Casimir bounds for spins 1/2 on a 16-site fragment of the face-centred cubic lattice

All 16 sites have spin s = 1/2. H = Σ J Sᵢ·Sⱼ over 48 bonds:
J = 1 on 1–2, 1–3, 1–4, 1–5, 1–7, 2–4, 2–6, 2–7, 2–8, 3–4, 3–5, 3–9, 3–11, 4–6, 4–7, 4–9, 4–10, 4–11, 4–12, 5–7, 5–11, 5–13, 6–8, 6–10, 6–12, 7–8, 7–11, 7–12, 7–13, 7–14, 8–12, 8–14, 9–10, 9–11, 9–15, 10–12, 10–15, 11–12, 11–13, 11–15, 11–16, 12–14, 12–15, 12–16, 13–14, 13–16, 14–16, 15–16
Bound E₀, the lowest of its 65,536 energies, by splitting H into solvable pieces.

Bounds are rounded outwards (lower ones down, upper ones up). Gaps, the slack and its shares come from the printed numbers.

If H is a sum of pieces, E₀ is at least the sum of their lowest eigenvalues. S(A) sums the spins on the sites A, so S(A)² = Σ s(s+1) + 2Σ Sᵢ·Sⱼ. Two such spins of sizes a and b, coupled to c (written a ⊗ b → c), have S(A)·S(B) = [c(c+1) − a(a+1) − b(b+1)]/2. Images are under the 24 symmetries generated by (3 5)(4 7)(6 8)(9 13)(10 14)(15 16), (1 2)(3 6)(5 8)(9 10)(11 12)(13 14) and (1 3)(2 9)(6 10)(7 11)(8 15)(14 16).

Minimizing each bond, E₀ ≥ −48×(1/2)×(1/2 + 1) = −36. That would need S₄·S(1,2,3,6,7,9,10,11,12) = −9×0.75 = −6.75, below its minimum −2.75.

A star is a site with some of its neighbours. A linear program shares the couplings among stars:
  0.5 S₄·S(1,2,3,6,7,9,10,11,12) ≥ −0.5×(1/2)×(9/2 + 1) = −1.375 [4 images]
  0.5 S₁·S(2,3,4,5,7) ≥ −0.5×(1/2)×(5/2 + 1) = −0.875 [12 images]
Pairs in several pieces get their full J: 2×0.5 = 1 on 1–2, 1–3, 1–4, 4–7 (and pairs equivalent by symmetry). So E₀ ≥ −4×1.375 − 12×0.875 = −16. No weights do better: ⟨Sᵢ·Sⱼ⟩ = −0.75 on 1–2; −0.25 on 1–3, 1–4; −5/12 on 4–7 (and images) obeys all such inequalities at this energy. But it makes S(4,7,11,12)² = 3 + 2×(−6×5/12) = −2, below its minimum 0.

Adding triangles and tetrahedra:
  0.5 S(1,2,4,7)² ≥ 0 [6 images]
  0.5 S(1,3,5)² ≥ 0.5×(1/2)×(3/2) = 0.375; likewise S(2,6,8)², S(9,10,15)² and S(13,14,16)²
Subtract the squares' s(s+1) terms, 18×0.75 = 13.5. So E₀ ≥ 4×0.375 − 13.5 = −12. Bicliques such as S(1,11)·S(3,4,5,7) gain nothing.

S(A)², S(B)² and S(A)·S(B) commute, so mixed pieces are solvable too, bonded or not:
  0.3 S₄·S(1,2,3,6,7,9,10,11,12) + 0.03 S(1,2,3,6,7,9,10,11,12)² is least at 1/2 ⊗ 5/2 → 2: 0.3×(−1.75) + 0.03×8.75 = −0.2625 [4 images]
  0.36 S₁·S(2,3,4,5,7) + 0.06 S(2,3,4,5,7)² is least at 1/2 ⊗ 3/2 → 1: 0.36×(−1.25) + 0.06×3.75 = −0.225 [12 images]
  −0.06 S(1,2,4)·S(5,11,13) + 0.02 S(1,2,4)² + 0.02 S(5,11,13)² is least at 3/2 ⊗ 3/2 → 3: −0.06×2.25 + 0.02×3.75 + 0.02×3.75 = 0.015 [12 images]
  −0.12 S(1,3)·S(7,11,13) + 0.03 S(1,3)² + 0.04 S(7,11,13)² is least at 1 ⊗ 3/2 → 5/2: −0.12×1.5 + 0.03×2 + 0.04×3.75 = 0.03 [12 images]
  0.05 S(1,3,5)² ≥ 0.05×(1/2)×(3/2) = 0.0375; likewise S(2,6,8)², S(9,10,15)² and S(13,14,16)²
Pairs in several pieces get their full J: 2×0.36 + 2×0.06 + 4×0.04 = 1 on 1–2; 2×0.36 + 0.12 + 0.1 + 2×0.06 − 0.06 = 1 on 1–3; 0.36 + 0.3 + 2×0.12 + 0.08 + 0.06 + 2×0.04 − 0.12 = 1 on 1–4; 0.12 + 0.06 − 0.06 − 0.12 = 0 on 1–6; 0.06 − 0.06 = 0 on 1–10; 2×0.12 + 2×0.06 − 2×0.06 − 2×0.12 = 0 on 1–11; 2×0.06 − 2×0.06 = 0 on 1–12; 2×0.3 + 2×0.12 + 2×0.08 + 2×0.06 − 2×0.06 = 1 on 4–7 (and pairs equivalent by symmetry). Subtract the squares' s(s+1) terms, 8.88×0.75 = 6.66. So E₀ ≥ −4×0.2625 − 12×0.225 + 12×0.015 + 12×0.03 + 4×0.0375 − 6.66 = −9.72.

Any state's mean energy bounds E₀ from above. A collinear state with 2, 3, 4, 5, 8, 12, 13, 15 down frustrates 16 bonds and gives −32×0.25 + 16×0.25 = −4. In a coupled state Sᵢ acts as gᵢS(A) (projection theorem), with g = 1 at first. Joining A to B adds the energy K times the product S(A)·S(B), where K = Σ J gᵢgⱼ over the bonds between them:
  Align S(3,7) to 1: g = 1/2.
  Align S(4,8) to 1: g = 1/2.
  Align S(10,11) to 1: g = 1/2.
  Align S(12,13) to 1: g = 1/2.
  S(3,7) with S₅, 1 ⊗ 1/2 → 1/2: product (0.75 − 2 − 0.75)/2 = −1, K = 2×1×(1/2) = 1, energy −1; g scales by (2 − 1)/0.75 = 4/3 and −1/3.
  S(4,8) with S₆, 1 ⊗ 1/2 → 1/2: product (0.75 − 2 − 0.75)/2 = −1, K = 2×1×(1/2) = 1, energy −1; g scales by (2 − 1)/0.75 = 4/3 and −1/3.
  S₉ with S(10,11), 1/2 ⊗ 1 → 1/2: product (0.75 − 0.75 − 2)/2 = −1, K = 2×1×(1/2) = 1, energy −1; g scales by (0.75 − 1)/0.75 = −1/3 and 4/3.
  S(9,10,11) with S₁₆, 1/2 ⊗ 1/2 → 1: product (2 − 0.75 − 0.75)/2 = 0.25, K = 1×(2/3) = 2/3, energy 1/6; g scales by 1/2 and 1/2.
  S₂ with S(3,5,7), 1/2 ⊗ 1/2 → 1: product (2 − 0.75 − 0.75)/2 = 0.25, K = 1×(2/3) = 2/3, energy 1/6; g scales by 1/2 and 1/2.
  S(2,3,5,7) with S(4,6,8), 1 ⊗ 1/2 → 1/2: product (0.75 − 2 − 0.75)/2 = −1, K = 2×1×(1/2)×(2/3) + 1×(−1/3)×(1/2) + 3×1×(1/3)×(2/3) = 7/6, energy −7/6; g scales by (2 − 1)/0.75 = 4/3 and −1/3.
  S₁ with S(2…8), 1/2 ⊗ 1/2 → 0: product (0 − 0.75 − 0.75)/2 = −0.75, K = 1×(2/3) + 2×1×(4/9) + 2×1×(−2/9) = 10/9, energy −5/6.
  S(12,13) with S₁₄, 1 ⊗ 1/2 → 1/2: product (0.75 − 2 − 0.75)/2 = −1, K = 2×1×(1/2) = 1, energy −1; g scales by (2 − 1)/0.75 = 4/3 and −1/3.
  S(12,13,14) with S₁₅, 1/2 ⊗ 1/2 → 1: product (2 − 0.75 − 0.75)/2 = 0.25, K = 1×(2/3) = 2/3, energy 1/6; g scales by 1/2 and 1/2.
  S(9,10,11,16) with S(12,13,14,15), 1 ⊗ 1 → 0: product (0 − 2 − 2)/2 = −2, K = 2×1×(−1/6)×(1/2) + 3×1×(1/3)×(1/3) + 4×1×(1/3)×(1/2) + 1×(1/2)×(1/2) = 13/12, energy −13/6.
So E₀ ≤ −4×1 + 3×1/6 − 7/6 − 5/6 − 13/6 = −23/3, with S = 0.

method | certified E₀ | relative gap to −8.3747
48 bonds | ≥ −36.0000 | 330%
+ 2320 stars | ≥ −16.0000 | 91%
+ 51 triangles and tetrahedra | ≥ −12.0000 | 43%
+ 231 bicliques | ≥ −12.0000 | 43%
44 pieces as above | ≥ −9.7200 | 16%
SDP, ⟨O†O⟩ ≥ 0 for O linear in the spins (9 moments, <0.1 s) | ≥ −13.5001 | 61%
SDP, O quadratic (269 moments, 0.6 s) | ≥ −8.9189 | 6.5%
collinear | ≤ −4.0000 | 52%
coupled | ≤ −7.6666 | 8.5%
matrix-product state (70 multiplets kept, S = 0, 2 s) | ≤ −8.3747 | 0

Uncertified ⟨Sᵢ·Sⱼ⟩, averaged over images, in the matrix-product state (coupled state in brackets): −0.307 (−0.167) on 1–2, −0.211 (−0.222) on 1–3, −0.133 (−0.148) on 1–4, −0.135 (−0.074) on 4–7. The last split's slack, −8.3747 + 9.72 = 1.3453, divides among its pieces by how far their means in that state (from unrounded correlations) exceed their minima:
piece | mean | minimum | share with images
−0.12 S(1,3)·S(7,11,13) + 0.03 S(1,3)² + 0.04 S(7,11,13)² | 0.078 | 0.03 | 43%
0.36 S₁·S(2,3,4,5,7) + 0.06 S(2,3,4,5,7)² | −0.194 | −0.225 | 28%
−0.06 S(1,2,4)·S(5,11,13) + 0.02 S(1,2,4)² + 0.02 S(5,11,13)² | 0.0395 | 0.015 | 22%
0.3 S₄·S(1,2,3,6,7,9,10,11,12) + 0.03 S(1,2,3,6,7,9,10,11,12)² | −0.248 | −0.2625 | 4%
0.05 S(1,3,5)² | 0.049 | 0.0375 | 3%